Choosing moments to bound the energy of an acyclic C₁₀H₁₂ non-Kekulé diradical in the Hubbard model

The molecule is C₁₀H₁₂, with the SMILES [CH2]C(=C)C=CC=CC([CH2])=C. Its 10 carbons, numbered in that order, have one π orbital each, and the nine bonds are 1–2–3, 4–5–6–7–8–9, 2–4 and 8–10. The Hamiltonian is H = −t Σ hᵢⱼ + U Σ nᵢ↑nᵢ↓, where hᵢⱼ = Σσ (c†ᵢσ cⱼσ + h.c.) hops along a bond. Here t = 1 and U = 2, so energies are in units of t.

E₀ is the lowest energy of this finite lattice model with 10 π electrons. Which of nine families of constraints raise a lower bound on it most?

Bounds are rounded outwards (lower ones down, upper ones up), and in the table of candidates, shares between 1.5% and 2% are rounded down. Unless stated otherwise, gaps and percentages come from the printed numbers.

The Hückel levels are ±2, ±1.802, ±1.247, ±0.445 and 0 (twice), so 10 free electrons leave an open shell, with two in the two orbitals at 0, at a total of −10.99. With the interaction, the best determinant found, which breaks spin symmetry with |n↑ − n↓| up to 0.72, gives E₀ ≤ −6.791, and a Lanczos vector of spin 0 over 63,504 determinants gives E₀ ≤ −7.302. Their difference, 0.511, serves as the correlation energy.

A ground state makes the matrix ⟨A†B⟩ positive semidefinite for A, B in any list of operators, and has ⟨A†(Σnᵢ − 10)⟩ = 0, so the least ⟨H⟩ under these conditions is a lower bound. The first list has 1, cᵢσ, nᵢ, nᵢ↑nᵢ↓, cᵢ↑cᵢ↓, the spins Sᵢ and their adjoints. Averaging over spin rotations, particle–hole conjugation and the eight permutations of the atoms that preserve H leaves 82 unknown moments, and the bound is −10.988, which up to rounding is no better than dropping the interaction. No state has the optimal moments found. They make atom 2 empty, single and double with probabilities p₀ = 0.000, p₁ = 1.000 and p₂ = 0.000, for which Cauchy–Schwarz limits √(⟨h₁₂⟩² + ⟨h₂₃⟩² + ⟨h₂₄⟩²) to √(8p₁)(√p₀ + √p₂) = 0.00, yet they have √(1.284² + 1.284² + 0.826²) = 1.99.

At atom 2 the equations of motion are
  [c₂↑, H] = −c₁↑ − c₃↑ − c₄↑ + 2n₂↓c₂↑,
  [n₂↓c₂↑, H] = 2n₂↓c₂↑ − (n₂↓c₁↑ − S⁻₂c₁↓ + c†₁↓c₂↑c₂↓) − (n₂↓c₃↑ − S⁻₂c₃↓ + c†₃↓c₂↑c₂↓) − (n₂↓c₄↑ − S⁻₂c₄↓ + c†₄↓c₂↑c₂↓).
They suggest some of these nine candidates, each taken together with adjoints, spin-rotated images and i ↔ j:
- Hubbard operators: nᵢ↓cᵢ↑ on the 10 atoms
- hops: Σσ c†ᵢσ cⱼσ on the 9 bonds
- spin-flip hops: c†ᵢ↑cⱼ↓ on the 9 bonds
- spin-dressed electrons: Sᶻᵢcⱼ↑ + S⁻ᵢcⱼ↓ on the 9 bonds
- charge-dressed electrons: nᵢcⱼ↑ on the 9 bonds
- spin-3/2 operators: S⁺ᵢcⱼ↓ on the 9 bonds
- distant spin dressings: Sᶻᵢcₖ↑ + S⁻ᵢcₖ↓ on the 10 pairs i, k two bonds apart
- three-site density matrices: ρ ⪰ 0 on the 10 connected triples
- stationarity conditions: ⟨[H, A†B]⟩ = 0, true of any eigenstate, for A and B of the form cᵢ↑ or nᵢ↓cᵢ↑

Each round tries every candidate left. The table gives the share of the remaining gap that it closes, and the best is kept. A row ends when its family is kept. We stop after six rounds. Figures for sets whose bounds aren't printed use unrounded values.

candidate | round 1 | round 2 | round 3 | round 4 | round 5 | round 6
Hubbard operators | 84%
hops | 43% | 0% | 0% | 0% | 3% | 1%
spin-flip hops | 1.5% | 0% | 8% | 1% | 5% | 3%
spin-dressed electrons | 0% | 60%
charge-dressed electrons | 58% | 16% | 12% | 9% | 15%
spin-3/2 operators | 0% | 0% | 22% | 0% | 0% | 0%
distant spin dressings | 0% | 57% | 64%
three-site density matrices | 69% | 36% | 46% | 12%
stationarity conditions | 0% | 0% | 4% | 1% | 4% | 3%

round | added | moments | largest block | seconds for the kept set | E₀ ≥ | gap/correlation energy
1 | Hubbard operators | 105 | 8 | 0.1 | −7.889 | 115%
2 | spin-dressed electrons | 171 | 15 | 0.1 | −7.538 | 46%
3 | distant spin dressings | 279 | 22 | 0.2 | −7.387 | 17%
4 | three-site density matrices | 378 | 22 | 0.5 | −7.377 | 15%
5 | charge-dressed electrons | 484 | 29 | 0.6 | −7.366 | 13%
6 | stationarity conditions | 499 | 29 | 0.7 | −7.364 | 12%

The spin-dressed electrons work together with the Hubbard operators: they raise the bound by under 0.001 in round 1, but by 0.351 in round 2. Once the Hubbard operators are in, the gain from three-site density matrices falls from 2.543 to 0.213. Leaving one family out of the final set multiplies its gap by 2.8 (Hubbard operators), 2.3 (spin-dressed electrons), 1.67 (distant spin dressings), 1.24 (three-site density matrices), 1.17 (charge-dressed electrons) and 1.03 (stationarity conditions).

Here are some uncertified moments of the optima found, beside the symmetry-averaged trial state's. Spin correlations are left out where the energy needn't fix them yet.

moment | round 1 | round 2 | round 6 | trial state
⟨n₁↑n₁↓⟩ | 0.071 | 0.091 | 0.100 | 0.104
⟨n₂↑n₂↓⟩ | 0.176 | 0.179 | 0.184 | 0.187
⟨n₄↑n₄↓⟩ | 0.129 | 0.151 | 0.158 | 0.165
⟨n₅↑n₅↓⟩ | 0.146 | 0.161 | 0.164 | 0.171
⟨h₁₂⟩ | 1.188 | 1.164 | 1.169 | 1.181
⟨h₂₄⟩ | 0.873 | 0.873 | 0.834 | 0.810
⟨h₄₅⟩ | 1.347 | 1.409 | 1.433 | 1.462
⟨h₅₆⟩ | 1.065 | 1.008 | 0.978 | 0.952
⟨S₁·S₂⟩ | – | −0.277 | −0.253 | −0.253
⟨S₂·S₄⟩ | – | −0.157 | −0.117 | −0.104
⟨S₄·S₅⟩ | – | −0.357 | −0.353 | −0.349
⟨S₅·S₆⟩ | – | −0.199 | −0.173 | −0.146

With the multipliers checked in interval arithmetic, the families kept give −7.364 ≤ E₀ ≤ −7.302. For other values of U, here is the bracket with the first list and Hubbard operators, and the share of it that one more family closes.

U | 1 | 4 | 8 | 16
E₀ ≤ | −8.947 | −5.028 | −2.889 | −1.507
E₀ ≥ | −9.235 | −5.980 | −3.853 | −2.148
hops | 0% | 0% | 0% | 0%
spin-flip hops | 0% | 0% | 0% | 0%
spin-dressed electrons | 61% | 58% | 59% | 61%
charge-dressed electrons | 13% | 20% | 21% | 17%
spin-3/2 operators | 0% | 0% | 0% | 0%
distant spin dressings | 69% | 38% | 23% | 11%
three-site density matrices | 46% | 36% | 44% | 53%
stationarity conditions | 0% | 0% | 0% | 0%